A stack of four layers of electrons

Fermions with the Coulomb interaction fill parallel planes, each with density 1/(πr_s²) and a neutralizing background in that plane, with no tunnelling. In Hartree units, we bound the ground-state energy per particle, ε, for d = 1, 2 and 4.

Layer | Height z | Charge | r_s | Flavours | Principal masses
1 | 0 | −1 | 1.5 | 4 | 2, 8
2 | d | −1 | 3 | 2 | 5, 10
3 | 3d | −1 | 4 | 2 | 1, 9
4 | 5d | −1 | 3 | 6 | 2

Bounds on ε are rounded outwards (lower ones down, upper ones up). Gaps and the trial's gain come from the printed numbers.

A layer with ν flavours has kinetic energy at least t = 1/(ν m r_s²), and its Fermi sea has the exchange energy −8/(3π√ν r_s), with m the masses' geometric mean and exchange reduced by the ellipse. From above, each layer is independently a sea, a polarized sea or a crystal (a polarized determinant of Gaussians on a triangular lattice). Let x be its share of the particles.

Layer | Share x | t | Exchange | Best state | Kinetic | Potential
1 | 64/105 | 0.02778 | −0.275 | polarized | 0.1111 | −0.5493
2 | 16/105 | 0.00786 | −0.199 | crystal | 0.0394 | −0.3377
3 | 9/105 | 0.01042 | −0.139 | crystal | 0.0498 | −0.2358
4 | 16/105 | 0.00926 | −0.116 | crystal | 0.0704 | −0.3061
So Σxt = 0.02043 and ε ≤ −0.364.

From below (Onsager, Lieb–Narnhofer), smear each charge of layer i, and its background, over a ball of radius Rᵢ, and let zᵢⱼ be the layers' distances. By Newton's theorem that can only lower repulsion. The smeared energy is positive, once the self-energies 3x/(5R) are added. A sheet's potential is −2πn|z|, so unsmearing the backgrounds costs xᵢ⟨|zᵢⱼ + h − h′| − zᵢⱼ⟩/r_s,j² for each ordered pair of layers, h and h′ being heights in their balls. Within a layer that's 18xR/(35r_s²). For hollow shells 3/5 and 18/35 become 1/2 and 2/3.

d = 1 | 1 | 2 | 3 | 4
R | 1.51 | 1.67 | 2.56 | 2.84
R/r_s | 1.0 | 0.56 | 0.64 | 0.95
self-energy | 0.24219 | 0.05475 | 0.02009 | 0.03219
own background | 0.21037 | 0.01454 | 0.00705 | 0.02473
The overlap 1–2 (1.51 + 1.67 > 1) costs 0.02307, 3–4 (2.56 + 2.84 > 2) costs 0.00379, 2–3 (1.67 + 2.56 > 2) costs 0.00142 and 1–3 (1.51 + 2.56 > 3) costs 0.00022. The remaining overlap 2–4 costs less than 0.00001. So ε ≥ 0.02043 − 0.34922 − 0.25669 − 0.02851, which certifies −0.614.

d = 2 | 1 | 2 | 3 | 4
R | 1.58 | 2.22 | 3.63 | 3.11
R/r_s | 1.1 | 0.74 | 0.91 | 1.0
self-energy | 0.23146 | 0.04118 | 0.01417 | 0.02940
own background | 0.22013 | 0.01933 | 0.01000 | 0.02708
The overlap 1–2 (1.58 + 2.22 > 2) costs 0.00544, 3–4 (3.63 + 3.11 > 4) costs 0.00064 and 2–3 (2.22 + 3.63 > 4) costs 0.00019. So ε ≥ 0.02043 − 0.31621 − 0.27654 − 0.00627, which certifies −0.579.

d = 4 | 1 | 2 | 3 | 4
R | 1.62 | 3.18 | 4.32 | 3.24
R/r_s | 1.1 | 1.1 | 1.1 | 1.1
self-energy | 0.22575 | 0.02875 | 0.01190 | 0.02822
own background | 0.22570 | 0.02769 | 0.01190 | 0.02821
The overlap 1–2 (1.62 + 3.18 > 4) costs 0.00006. So ε ≥ 0.02043 − 0.29462 − 0.29350 − 0.00006, which certifies −0.568.

ε ≥ | d = 1 | d = 2 | d = 4
equal shells | −0.661 (R = 1.35) | −0.628 (R = 1.48) | −0.623 (R = 1.56)
unequal shells | −0.642 | −0.603 | −0.591
unequal balls | −0.614 | −0.579 | −0.568
best gap/0.384, the trial's gain over Σxt | 65% | 56% | 53%